Bounds on the lowest ²B₂ and ⁴B₂ levels of three electrons on charges 1, 1, 1 and 1/2 (square, R = 2 bohr)

Three electrons move in the continuum around fixed point charges: X(1), X(2), X(3) and X(4) go round a square of side R, where R = 2. In atomic units Ĥ = h₁ + h₂ + h₃ + 1/r₁₂ + 1/r₁₃ + 1/r₂₃, with h = −∇²/2 − 1/r_X(1) − 1/r_X(2) − 1/r_X(3) − (1/2)/r_X(4). Energies omit the Coulomb energy among the centres, 2·(1/2)/2 + 2·1/2 + (1/2)/2.828 + 1/2.828 ≈ 2.030. The point group is C2v, with X(1) at (0, 1.41, −0.20), X(2) at (0, 0, 1.21), X(3) at (0, −1.41, −0.20) and X(4) at (0, 0, −1.62). In each of the sectors ²B₂ (transforming like y) and ⁴B₂, the levels are E₀ ≤ E₁ ≤ …, with each multiplet counted once. Enclose E₀.

Bounds are rounded outwards (lower ones and ρ down, upper ones up). Percentage gaps come from the printed numbers.

The simplest bound unites the centres. With the hydrogen-like g_A = −∇²/2 − 3.5/r_A, h = (2/7)g_X(1) + (2/7)g_X(2) + (2/7)g_X(3) + (1/7)g_X(4), so dropping the repulsion and filling each g's shells gives at least −13.78125 for doublets (1s² 2s) and −9.1875 for quartets (1s 2s 2p). The states of h below −0.293 are counted by the eigenvalues above 1 of its Birman–Schwinger kernel. Expanding that in 1540 Sturmians, with a bound on the rest, shows that eigenvalue number 30 is at most 0.961, so there are only 29: 12×a₁ + 7×b₂ + 7×b₁ + 3×a₂. Gaussian orbitals |i⟩ approximate those, and 5×a₁ + 3×b₂ + a₂ + b₁ more allow for correlation. Bounds on their residuals prove h ≥ Σ eᵢ|i⟩⟨i| − 0.293(1 − P), where P projects on all 39. These are the main ones used below, with their radius about the centre of charge, their mean inverse distance from each kind of centre (which shows where they sit) and their e:

orbital | √⟨r²⟩ | ⟨1/r_X(1)⟩ | ⟨1/r_X(2)⟩ | ⟨1/r_X(4)⟩ | e
1a₁ | 1.55 | 0.68 | 0.83 | 0.52 | −1.8514
1b₂ | 1.99 | 0.80 | 0.49 | 0.46 | −1.3869
2a₁ | 2.05 | 0.51 | 0.82 | 0.60 | −1.2680
1b₁ | 2.49 | 0.43 | 0.46 | 0.40 | −0.9731
3a₁ | 2.7 | 0.52 | 0.44 | 0.56 | −0.8330
4a₁ | 3.5 | 0.36 | 0.38 | 0.35 | −0.7858
2b₂ | 3.3 | 0.38 | 0.39 | 0.35 | −0.6892
1a₂ | 3.5 | 0.35 | 0.32 | 0.30 | −0.6321
5a₁ | 3.6 | 0.32 | 0.35 | 0.33 | −0.6179
3b₂ | 4.4 | 0.33 | 0.26 | 0.27 | −0.6066

Without repulsion a configuration has its bare energy, the sum of its e. Bazley's projection restores part of the repulsion: by Cauchy–Schwarz, 1/r₁₂ is at least the operator that is (Q r₁₂ Q)⁻¹ on a set Q of orbital pairs and 0 elsewhere. One use of it is to split Ĥ into pairs, as half the sum of hᵢ + hⱼ + 2/rᵢⱼ. Each term is then above −2.489 (³B₂) as a triplet and −2.685 (¹A₁) as a singlet. That gives (3/4)(−2.489 − 2.685) ≥ −3.881 for doublets, which have on average 3/2 pairs of each kind, and (3/2)(−2.489) ≥ −3.734 for quartets, whose three pairs are all triplets. With the three projected repulsions kept together, a state with an electron outside P is only known to lie above the other two electrons' bound plus that electron's −0.293. That is a ceiling on the bounds, at −3.148 − 0.293 = −3.441 for doublets and −2.849 − 0.293 = −3.142 for quartets. With all pairs in Q, the sectors with the lowest bounds are:

sector | lowest configuration | bare | configurations | E₀ ≥
²B₂ | (1a₁)² 1b₂ | −1.8514 − 1.8514 − 1.3869 = −5.0897 | 5108 | −3.688
²A₁ | (1a₁)² 2a₁ | −1.8514 − 1.8514 − 1.2680 = −4.9708 | 5332 | −3.591
²B₁ | (1a₁)² 1b₁ | −1.8514 − 1.8514 − 0.9731 = −4.6759 | 4768 | ceiling
²A₂ | (1a₁)² 1a₂ | −1.8514 − 1.8514 − 0.6321 = −4.3349 | 4552 | ceiling
⁴B₂ | 1a₁ 1b₂ 2a₁ | −1.8514 − 1.3869 − 1.2680 = −4.5063 | 2364 | −3.357
⁴A₂ | 1a₁ 1b₂ 1b₁ | −1.8514 − 1.3869 − 0.9731 = −4.2114 | 2200 | ceiling
⁴B₁ | 1a₁ 2a₁ 1b₁ | −1.8514 − 1.2680 − 0.9731 = −4.0925 | 2232 | ceiling
⁴A₁ | 1a₁ 2a₁ 3a₁ | −1.8514 − 1.2680 − 0.8330 = −3.9524 | 2343 | ceiling

The next bare energies in ²B₂ are 1a₁ 1b₂ 2a₁ at −4.5063, (1a₁)² 2b₂ at −4.3920 and (1a₁)² 3b₂ at −4.3094. The next bare energies in ⁴B₂ are 1a₁ 1b₂ 3a₁ at −4.0713, 1a₁ 1b₂ 4a₁ at −4.0241 and 1a₁ 1b₂ 5a₁ at −3.8562. With Q limited to pairs of the lowest orbitals (47 s in all), the ceiling and the first two levels' bounds are:

orbitals | ²B₂ ceiling | E₀ ≥ | E₁ ≥ | ⁴B₂ ceiling | E₀ ≥ | E₁ ≥
2 | −3.485 | −4.144 | −3.982 | −3.413 | −4.144 | −3.809
3 | −3.476 | −3.873 | −3.790 | −3.168 | −3.708 | −3.661
4 | −3.474 | −3.870 | −3.788 | −3.168 | −3.708 | −3.661
6 | −3.463 | −3.859 | −3.777 | −3.159 | −3.484 | −3.445
9 | −3.462 | −3.776 | −3.727 | −3.157 | −3.443 | −3.387
13 | −3.459 | −3.723 | −3.572 | −3.154 | −3.385 | −3.295
29 | −3.456 | −3.716 | ceiling | −3.151 | −3.378 | ceiling
34 | −3.446 | −3.701 | ceiling | −3.146 | −3.366 | ceiling
39 | −3.441 | −3.688 | ceiling | −3.142 | −3.357 | ceiling

For a normalized ψ of K symmetrized correlated Gaussians, λ = ⟨Ĥ⟩ is an upper bound and r = (Ĥ − λ)ψ is the residual. If λ < ρ ≤ E₁, then (Ĥ − E₀)(Ĥ − ρ) ≥ 0, which gives Temple's E₀ ≥ λ − ‖r‖²/(ρ − λ). Even with half its kinetic energy, h is certified to stay above −2.4. So with T the electrons' kinetic energy and any s > 0, Ĥ + c ≥ (T + s)/2 for c = 7.2 + s/2. Dividing the product by Ĥ + c discounts the residual's short wavelengths, and gives the weighted bound E₀ ≥ λ − μ(ρ + c)/(ρ − λ) for a certified μ ≥ 2⟨r|(T + s)⁻¹|r⟩. Both norms are rounded up far enough to cover the rounding of λ.

²B₂ has ρ = −3.441, s = 2 and c = 8.2:

K | λ | ‖r‖² | μ | Temple's bound | weighted bound | seconds
2 | −3.533 | 1.15 | 0.168 | −16.1 | −12.224 | 0.3
4 | −3.589 | 1.01 | 0.0961 | −10.42 | −6.680 | 0.5
8 | −3.626 | 0.771 | 0.0467 | −7.80 | −4.828 | 1.3
16 | −3.644 | 0.539 | 0.0220 | −6.30 | −4.160 | 3.1
32 | −3.652 | 0.357 | 0.00943 | −5.35 | −3.865 | 8.3
64 | −3.6554 | 0.211 | 0.00363 | −4.640 | −3.7360 | 23
128 | −3.6566 | 0.113 | 0.00106 | −4.181 | −3.6800 | 98

In the last row ρ − λ = 0.2156, so the weighted bound subtracts 0.00106·4.759/0.2156 ≤ 0.0234.

⁴B₂ has ρ = −3.142, s = 2 and c = 8.2:

K | λ | ‖r‖² | μ | Temple's bound | weighted bound | seconds
2 | −3.205 | 1.07 | 0.161 | −20.2 | −16.131 | 0.2
4 | −3.277 | 0.962 | 0.0905 | −10.41 | −6.668 | 0.4
8 | −3.317 | 0.715 | 0.0449 | −7.41 | −4.615 | 1.1
16 | −3.332 | 0.552 | 0.0226 | −6.24 | −3.934 | 2.7
32 | −3.341 | 0.327 | 0.00757 | −4.99 | −3.534 | 8.5
64 | −3.3442 | 0.203 | 0.00241 | −4.35 | −3.4045 | 28
128 | −3.3451 | 0.112 | 0.000670 | −3.897 | −3.3618 | 100

In the last row ρ − λ = 0.2031, so the weighted bound subtracts 0.000670·5.058/0.2031 ≤ 0.0167.

Here are the lower bounds together. In brackets is each one's gap to the best upper bound, relative to the ionization energy (the ion's ground energy, from a separate trial function, less this level's upper bound: −3.132 + 3.656 = 0.524 for ²B₂) and the mean electron repulsion (1.069 for ⁴B₂).

method | ²B₂ | ⁴B₂
united centres | −13.782 (1932%) | −9.188 (547%)
bare | −5.0897 (273%) | −4.5063 (109%)
pairs | −3.881 (43%) | −3.734 (36%)
Bazley, 39 orbitals | −3.688 (6.0%) | −3.357 (1.1%)
Temple | −4.181 (100%) | −3.897 (52%)
weighted | −3.6800 (4.5%) | −3.3618 (1.6%)
E₀ ∈ | [−3.6800, −3.6566] | [−3.357, −3.3451]

⁴B₂ − ²B₂ is in [0.2996, 0.3349], and the first row whose bound on ⁴B₂ proves that order is "Bazley, 39 orbitals". Adding at most 2.031 for the centres puts ²B₂ below −1.625, at least 0.125 below separated centres with one 1s electron on a charge 1, one 1s electron on another charge 1 and one 1s electron on another charge 1 (−1/2 − 1/2 − 1/2 = −1.5), which is not the only way to break up. Adding at least 2.030 for the centres puts ⁴B₂ above −1.327, at least 0.173 above separated centres with one 1s electron on a charge 1, one 1s electron on another charge 1 and one 1s electron on another charge 1. The lowest doublet is ²B₂, as the same methods give ²A₁ ≥ −3.591 and at least −3.441 in every other sector. The lowest quartet is ⁴B₂, as the same methods give at least −3.142 in every other sector. The last trial functions have these means, which are not bounds (Σ runs over the electrons or their pairs, and equivalent centres are averaged):

state | kinetic energy | r₁₂ | Σ1/rᵢⱼ | Σ1/r_X(1) | Σ1/r_X(2) | Σ1/r_X(4)
²B₂ | 1.659 | 2.89 | 1.265 | 1.972 | 1.916 | 1.440
⁴B₂ | 1.935 | 3.20 | 1.069 | 1.844 | 1.920 | 1.484